Raising a 2-RDM bound without knowing the answer: the valence electrons of LiSe at 2.00 Å

LiSe, with its nuclei 2.00 Å apart along z. We keep 7 electrons in 8 localized ROHF/def2-TZVP orbitals of the doublet, and freeze the other 30. Filled in the mean field: 1 = σ(Li–Se), 2 = sp(Se), 3 = px(Se). Half filled: 4 = py(Se). Empty: 5 = sp(Li), 6 = py(Li), 7 = px(Li), 8 = σ*(Li–Se).

H = Σ h_pq E_pq + ½ Σ (pq|rs)(E_pq E_rs − δ_qr E_ps), where E_pq = a_p†a_q + b_p†b_q, and a and b annihilate up and down electrons. Our bounds are for this finite model, defined by these rounded integrals, with h_pq = h_qp, (pq|rs) = (qp|rs) = (rs|pq) and all others zero. Repulsion integrals under 8 were replaced by their mean field. All energies are in millihartree.
h11 = −3039, h22 = −2612, h33 = −2455, h44 = −2494, h55 = −1097, h66 = −1303, h77 = −1324, h88 = −1524, h12 = −186, h15 = 61, h18 = 313, h25 = −126, h28 = 24, h37 = 305, h46 = 256, h58 = −134
(11|11) = 514, (11|22) = 372, (11|33) = 402, (11|44) = 409, (11|55) = 179, (11|66) = 228, (11|77) = 233, (11|88) = 283, (22|22) = 467, (22|33) = 362, (22|44) = 370, (22|55) = 144, (22|66) = 189, (22|77) = 195, (22|88) = 241, (33|33) = 390, (33|44) = 354, (33|55) = 157, (33|66) = 198, (33|77) = 214, (33|88) = 252, (44|44) = 408, (44|55) = 156, (44|66) = 209, (44|77) = 203, (44|88) = 254, (55|55) = 276, (55|66) = 218, (55|77) = 216, (55|88) = 173, (66|66) = 233, (66|77) = 207, (66|88) = 197, (77|77) = 232, (77|88) = 198, (88|88) = 216
(12|12) = 47, (13|13) = 76, (14|14) = 77, (17|17) = 8, (18|18) = 31, (23|23) = 33, (24|24) = 34, (26|26) = 9, (27|27) = 10, (28|28) = 10, (34|34) = 22, (37|37) = 26, (38|38) = 14, (46|46) = 21, (48|48) = 13, (56|56) = 34, (57|57) = 33, (58|58) = 9, (67|67) = 13, (68|68) = 22, (78|78) = 21
(11|12) = −32, (11|15) = −24, (11|18) = −72, (11|25) = 21, (11|28) = −12, (11|37) = −51, (11|46) = −43, (11|58) = 20, (22|12) = 51, (22|18) = −47, (22|25) = 30, (22|37) = −63, (22|46) = −55, (22|58) = 11, (33|12) = 16, (33|15) = −12, (33|18) = −48, (33|25) = 18, (33|37) = −57, (33|46) = −41, (33|58) = 14, (44|12) = 17, (44|15) = −13, (44|18) = −51, (44|25) = 19, (44|37) = −50, (44|46) = −53, (44|58) = 14, (55|12) = −19, (55|28) = −15, (55|37) = 16, (55|46) = 13, (55|58) = −12, (66|12) = −16, (66|28) = −17, (66|58) = 8, (77|12) = −14, (77|28) = −16, (77|58) = 8, (88|12) = −10, (88|18) = −17, (88|28) = −8, (88|37) = −13, (88|46) = −10, (88|58) = 11
(12|37) = −18, (12|46) = −17, (13|17) = −15, (13|23) = 22, (13|27) = −20, (13|57) = 10, (13|78) = 23, (14|16) = −12, (14|24) = 23, (14|26) = −18, (14|56) = 10, (14|68) = 23, (16|24) = −10, (17|23) = −11, (18|37) = 20, (18|46) = 18, (23|27) = −13, (24|26) = −12, (26|68) = −9, (27|78) = −9, (37|46) = 18, (38|57) = 8, (38|78) = 9, (48|68) = 8, (56|68) = 17, (57|78) = 16

We want a good lower bound on the energy E of the lowest doublet, and will compare with a trial state only at the end. The variational 2-RDM (two-electron reduced density matrix) lower bound, or bootstrap, is a semidefinite program. Its unknowns are the one- and two-body moments (expectation values), and it minimizes ⟨H⟩ under conditions that the true state meets. The moments that it finds, the minimizer, need not be those of any state. They can be taken real, and averaged over spin rotations and the changes of orbitals' signs that leave H unchanged. For an open shell, averaging over rotations makes the program smaller but the bound weaker. We start with the sum rules ⟨N⟩ = 7, ⟨E_pq N⟩ = 7⟨E_pq⟩ and ⟨S²⟩ = ¾, and with ⟨O†O⟩ ≥ 0 for every O that removes two electrons (the P condition), adds two (Q) or moves one (G). At each step we try further conditions, going on to larger ones, up to a limit, if none gains much. We shortlist them by their results, and from that list keep the cheapest that gains at least nine tenths as much as the best.

For orbital 1, say, α1 = a1†a1, β1 = b1†b1, α1′ = 1 − α1, n1 = E11, m1 = 2 − n1, q1 = n1 − 1, S1 is its spin, and s1 projects on single occupation. Numbers are computed in floating point unless they are called proved. Proved bounds are rounded outwards. Unproved energies and gains can be off by 1 in their last digit, as we round them so that they add up. Working uses the printed numbers, an expectation value given without working uses the unrounded moments, and a 0 may be a small number rounded.

Step 1. P, Q and G give −10978.711. We show a few of the moments, rounded, in units of 10⁻⁴.
moment | meaning | minimizer
m3 | holes in px(Se) | 649
q4 | excess electrons in py(Se) | 526
n7 | electrons in px(Li) | 124
m3q4 | holes in px(Se) times excess electrons in py(Se) | 494
m3n7 | holes in px(Se) times electrons in px(Li) | 169
m1m2 | holes in σ(Li–Se) times holes in sp(Se) | 72
S3·S7 | spin correlation of px(Se) and px(Li) | −59
S4·S6 | spin correlation of py(Se) and py(Li) | −35
S3·S4 | spin correlation of px(Se) and py(Se) | 33
E73E64 | electrons from px(Se) to px(Li) and from py(Se) to py(Li) | −896
E81E73 | electrons from σ(Li–Se) to σ*(Li–Se) and from px(Se) to px(Li) | −873
E73² | a pair from px(Se) to px(Li) | −851

Erdahl's T1 condition is ⟨O†O + OO†⟩ ≥ 0 for any sum O of products of three annihilators. The three-body terms cancel. T2 is like T1, but for products of a creator followed by two annihilators. The negative eigenvalues of the whole T1 matrix, over spin orbitals, add up to −579 in those units, with most weight on products of the orbitals 237 (9%), 146 (7%), 236 (7%) and 347 (6%). Those of T2 add up to −1498, led by 1†23 (3%), 7†37 (3%), 6†46 (3%) and 6†36 (3%).

To find the numbered tests, we scan thousands of simple inequalities at the minimizer, and pick a few that it breaks, favouring short ones with a large estimated gain.

(1) Let T = S3 + S7, the spin of px(Se) and px(Li), and R = S − T. They must couple to spin ½, so T·S = ½(S² + T² − R²) is 0 if T² = 0, and otherwise has these ranges: T² = ¾, −¼ to ¾; T² = 2, −½ to 1. So T² − T·S ≥ 0.
⟨T·R⟩ = ⟨S1·S3 + S2·S3 + S3·S4 + S3·S5 + S3·S6 + S3·S8 + S1·S7 + S2·S7 + S4·S7 + S5·S7 + S6·S7 + S7·S8⟩ = 3 + 5 + 33 + 0 + (−4) + 0 + 1 + (−6) + 1 + 0 + 4 + (−1) = 36
With T·S = T² + T·R, ⟨T² − T·S⟩ = ⟨−T·R⟩ = −36, which is impossible.

(2) The spin of py(Li) can't pair fully with sp(Se) and py(Se) at once. They have spin j ≤ 1, and its product with a spin ½ is at least −(j + 1)/2. So S6·(S2 + S4) ≥ −s6.
⟨s6 + S2·S6 + S4·S6⟩ = 40 + (−15) + (−35) = −10, which is impossible.

(3) The spin of px(Se) can couple to px(Li) only while that holds one electron, and S3·S7 is −¾ in a singlet and ¼ in a triplet. So S3·S7 ≥ −¾ s7.
⟨¾ s7 + S3·S7⟩ = ¾(64) + (−59) = −11, which is impossible.

Braces limit O to some orbitals. Three sets in braces give the orbitals for each of O's three factors. Doublet or quartet limits O to that spin. We can ask that a few orbitals have a positive reduced density matrix, with only the electron numbers and spins that the other orbitals can complete. Its higher moments are new unknowns, shared with any other condition on those orbitals.
A condition's cost is its number of Lagrange multipliers: one for an equation or inequality, and r(r + 1)/2 for each spin block with r rows, which makes 6304 for P, Q and G. Its least eigenvalue is that of its matrix at the current minimizer, in the moments' units, with a row for each distinct product of operators. Its gain is the rise in the bound when we add it and solve again. A density matrix has a row for each allowed state. Higher moments are chosen to make the least eigenvalue as large as possible, even where kept conditions share them.
To search for good orbitals for a type of condition, we estimate the gains of many choices, solve with up to three of the most promising, and list the best. Other candidates may just take the orbitals of a numbered test. In all we solve with 14 conditions, and list 10.
condition | cost | least eigenvalue | gain
(3) alone | 1 | – | 0.042
(2) alone | 1 | – | 0.015
(1) alone | 1 | – | 0.082
(1) for every choice of orbitals | 28 | – | 0.119
density matrix of {2,4,6} | 105 | −0.60 | 0.063
T2 on {1,2,5,8}†{8}{1,2} | 172 | −6.5 | 0.261
quartet T2 on {1,2,6,8} | 300 | −5.8 | 0.355
T1 on {3,4}{6,7}{1,2,4} | 308 | −15 | 0.264
T1 on {1,2,4,6,8} | 875 | −13 | 0.391
density matrix of {1,2,6,8} | 944 | −0.29 | 0.515
We keep the density matrix of {1,2,6,8}, and the bound rises to −10978.196.

Step 2. The unit is now 10⁻⁵. From here on we mostly pick moments that have changed a lot, or that a test below depends on.
moment | meaning | last minimizer | minimizer
m3 | holes in px(Se) | 6486 | 5475
n7 | electrons in px(Li) | 1243 | 1161
q4 | excess electrons in py(Se) | 5256 | 4340
S2·S7 | spin correlation of sp(Se) and px(Li) | −61 | −78
E41² | a pair from σ(Li–Se) to py(Se) | −62 | −116

The negative eigenvalues of T1 add up to −4263, led by 347 (8%), 146 (6%), 128 (6%) and 237 (6%). Those of T2 add up to −11737, led by 7†37 (5%), 6†36 (3%), 6†46 (3%) and 3†17 (2%).

(4) W = 3 S3·S7 + S2·S7 vanishes unless px(Li) has an unpaired electron. If only orbital 3 has one too, W ≥ −9/4, and if only 2 has, W ≥ −¾. If both have, W is 1 in the quartet and −1 ± ½√7 in the doublets. So, rounding down, W ≥ −(19/8) s7.
⟨(19/8) s7 + 3 S3·S7 + S2·S7⟩ = (19/8)(573) + 3(−542) + (−78) ≈ −343, which is impossible.

(5) X = β3′ + α5 + α7 − β7 takes integer values, so X(X − 1) ≥ 0.
⟨½X(X − 1)⟩ = ⟨β7 + β3′α5 + β3′α7 − β3′β7 + α5α7 − α5β7 − α7β7⟩ = 581 + 15 + 217 − 578 + 6 − 5 − 294 = −58, which is impossible.

We solve with 11 conditions, and list 7.
condition | cost | least eigenvalue | gain
density matrix of {3,5,7} | 105 | −5.0 | 0.056
density matrix of {2,3,7} | 105 | −5.8 | 0.128
T1 on {1,2,4,6} | 220 | −82 | 0.106
density matrices of {1,3,7}, {2,3,7} and {3,6,7} | 315 | −5.8 | 0.128
T1 on {4,6}{1,4,7}{3,6,7} | 396 | −166 | 0.113
density matrix of {3,4,6,7} | 944 | −5.1 | 0.573
quartet T2 on {2,3,4,6,7} | 1275 | −95 | 0.222
We keep the density matrix of {3,4,6,7}, and the bound rises to −10977.623.

Step 3.
moment | meaning | last minimizer | minimizer
m3 | holes in px(Se) | 5475 | 1622
q4 | excess electrons in py(Se) | 4340 | 658
s4 | py(Se) singly occupied | 95489 | 98873
E41² | a pair from σ(Li–Se) to py(Se) | −116 | −258
E81E73 | electrons from σ(Li–Se) to σ*(Li–Se) and from px(Se) to px(Li) | −8331 | −8819

The negative eigenvalues of T1 add up to −2332, led by 128 (10%), 238 (8%), 146 (8%) and 246 (7%). Those of T2 add up to −6890, led by 4†18 (3%), 6†38 (3%), 3†18 (3%) and 8†38 (3%).

(6) This tests the amplitude for moving a pair from σ(Li–Se) to py(Se) with the T1 operators u = a1b1a8, v = a1b4a6, w = b1a4a6 and x = a4b4a8, writing (u,v) for ⟨u†v + vu†⟩.
(u,u) = ⟨α1β1α8 + α1′β1′α8′⟩ = ⟨α8 + α1′β1′ − α1′α8 − β1′α8⟩ = 281 + 123 − 242 − 116 = 46
(v,v) = ⟨α1β4α6 + α1′β4′α6′⟩ = ⟨α1′ − α1′β4 − α1′α6 + β4α6⟩ = 284 − 226 − 82 + 90 = 66
(w,w) = ⟨β1α4α6 + β1′α4′α6′⟩ = ⟨β1′ − β1′α4 − β1′α6 + α4α6⟩ = 284 − 226 − 87 + 35 = 6
(x,x) = ⟨α4β4α8 + α4′β4′α8′⟩ = ⟨1 − α4 − β4 − α8 + α4β4 + α4α8 + β4α8⟩ = 100000 − 50329 − 50329 − 281 + 892 + 202 + 200 = 355
(u,v) = ⟨a6†b4†b1a8⟩ = −17
(u,w) = ⟨−a4†a6†a8a1⟩ = 11
(u,x) = ⟨a4†b4†b1a1⟩ = −129
(v,w) = ⟨−a1†b4†b1a4⟩ = 45
(v,x) = ⟨a4†a8†a6a1⟩ = −99
(w,x) = ⟨−a8†b4†b1a6⟩ = −17
For O = 2u + 2v − 2w + x, (O,O) = 4(46) + 4(66) + 4(6) + 355 + 8(−17) − 8(11) + 4(−129) − 8(45) + 4(−99) − 4(−17) = −601, which is impossible.

T2′ extends T2 by letting each of its two squares add its own single annihilators, on any of the same orbitals, to O. The stability condition is ⟨[O†, [H, O]]⟩ ≥ 0 for every combination O of the E_pq, which keeps N and S and so can't lower the energy.
We solve with 21 conditions, and list 12. From a long list like this one we also drop some at random, but never the best of all.
condition | cost | least eigenvalue | gain
T1 on {1,4}{1,4}{6,8} | 39 | −47 | 0.028
T1 on {1,4,6,8} | 220 | −50 | 0.036
density matrices of {1,3,8}, {1,4,8}, {1,7,8} and {3,7,8} | 420 | −4.2 | 0.070
T1 on {1,2,3,7,8} | 875 | −73 | 0.153
T1 on {1,2,4,6,8} | 875 | −94 | 0.141
quartet T2 on {1,2,4,6,8} | 1275 | −39 | 0.079
T2 on {1,2,5,8}†{3,7}{1,2,8} | 1476 | −70 | 0.134
stability condition | 2080 | – | 0.000
T1 on {1,2,3,4,6,8} | 2695 | −105 | 0.175
T1 on {1,2,3,4,6,7,8} | 6958 | −107 | 0.320
T2 on {1,2,6,8}†{1,2,8}{2,3,4,6,7} | 8382 | −81 | 0.218
T2′ on {1,2,4,6,8} | 10455 | −215 | 0.320
We keep T1 on {1,2,3,4,6,7,8}, and the bound rises to −10977.303.

Step 4. The unit is now 10⁻⁴.
moment | meaning | last minimizer | minimizer
q4 | excess electrons in py(Se) | 66 | 55
s4 | py(Se) singly occupied | 9887 | 9902
q4n8 | excess electrons in py(Se) times electrons in σ*(Li–Se) | 24 | 5
S2·S3 | spin correlation of sp(Se) and px(Se) | 6 | 1
E73² | a pair from px(Se) to px(Li) | −839 | −860

The negative eigenvalues of T1 add up to −17, led by 246 (7%), 128 (7%), 168 (7%) and 125 (6%). Those of T2 add up to −192, led by 7†37 (5%), 1†12 (4%), 8†18 (3%) and 3†17 (3%).

The Brillouin conditions are ⟨[H, E_pq]⟩ = 0, which holds in any eigenstate.
We solve with 11 conditions, and list 9.
condition | cost | least eigenvalue | gain
Brillouin conditions | 28 | – | 0.002
density matrices of {1,2,3}, {1,3,8}, {1,4,8} and {2,3,7} | 420 | −0.12 | 0.021
stability condition | 2080 | – | 0.000
T1 on {1,2,4,5,6,8} | 2695 | −1.1 | 0.007
T2 on {1,2,5,8}†{1,2,3,8}{1,2,7,8} | 5098 | −3.5 | 0.041
T2′ on {1,2,4,6,8} | 10455 | −6.6 | 0.154
T2 on {1,2,5,6,8}†{1,2,4}{1,3,6,7,8} | 13070 | −3.3 | 0.071
all of T1 | 15792 | −1.5 | 0.041
T2′ on {1,2,4,5,6,8} | 30201 | −7.3 | 0.197
We keep T2′ on {1,2,4,5,6,8}, and the bound rises to −10977.106.

Step 5.
moment | meaning | last minimizer | minimizer
m3 | holes in px(Se) | 167 | 195
q4 | excess electrons in py(Se) | 55 | 86
s4 | py(Se) singly occupied | 9902 | 9874
E83² | a pair from px(Se) to σ*(Li–Se) | −497 | −505
E31E72 | electrons from σ(Li–Se) to px(Se) and from sp(Se) to px(Li) | 16 | 27

The negative eigenvalues of T2 add up to −101, led by 7†37 (8%), 3†17 (5%), 3†18 (5%) and 7†38 (4%).

We solve with 5 conditions, and list 4.
condition | cost | least eigenvalue | gain
density matrix of {1,3,7,8} | 944 | −0.04 | 0.024
T2′ on {1,2,4,6,8} | 10455 | 0.15 | 0.000
quartet T2 | 25200 | −1.3 | 0.020
T2 on {1,2,3,5,6,7,8}†{1,2,4,8}{1,2,3,4,6,7,8} | 47341 | −4.1 | 0.114
The last addition has cut the gain of T2′ on {1,2,4,6,8} from 0.154 to 0.000. We keep T2 on {1,2,3,5,6,7,8}†{1,2,4,8}{1,2,3,4,6,7,8}, and the bound rises to −10976.992.

We stop here, as the conditions' gains have become small next to their total so far.

How much is still missing? The bound has risen by 1.719, while the sum of T2's negative eigenvalues, in units of 10⁻⁴, has gone from −1498 to −37. But that sum can't see what T2 itself misses, so a small one doesn't mean a small gap. To know, we need an upper bound.
A configuration lists the number of electrons in each orbital. The upper bound comes from a trial state, here the lowest doublet eigenvector, at −10976.555. Its main configurations, with their weights rounded down, are 22210000 98.9%, 12110011 0.17%, 22010020 0.17%, 22100110 0.17%, 22110010 0.16%, 12200101 0.05%. So the gap was 2.156 and is now 0.437, with 80% of it closed.

These five additions cost 86388. Leaving out each addition in turn would lose 0.007, 0.107, 0.068, 0.079 and 0.114. For comparison, P, Q and G would leave 1.091 with all of T1 at a cost of 15792, or 0.143 with all of T2′ at a cost of 164856.

For the member of the multiplet with Sz = S, which S₊ annihilates, instead of the average over rotations, P, Q and G alone would cost 18200 and leave an energy gap of 0.714.

For the conditions that we kept, the Lagrange multipliers write H as a constant plus terms with nonnegative expectation values (a sum-of-squares certificate, too long to print). Rounding them and the trial state, checking in exact arithmetic and rounding the result outwards proves −10976.993 ≤ E ≤ −10976.555.
Evaluating the certificate in the trial state shows where the remaining gap is, rounded so as to add up: 0.053 in P, 0.012 in Q, 0.070 in G, 0.007 in the density matrix of {1,2,6,8}, 0.076 in the density matrix of {3,4,6,7}, 0.063 in T1 on {1,2,3,4,6,7,8}, 0.072 in T2′ on {1,2,4,5,6,8} and 0.084 in T2 on {1,2,3,5,6,7,8}†{1,2,4,8}{1,2,3,4,6,7,8}.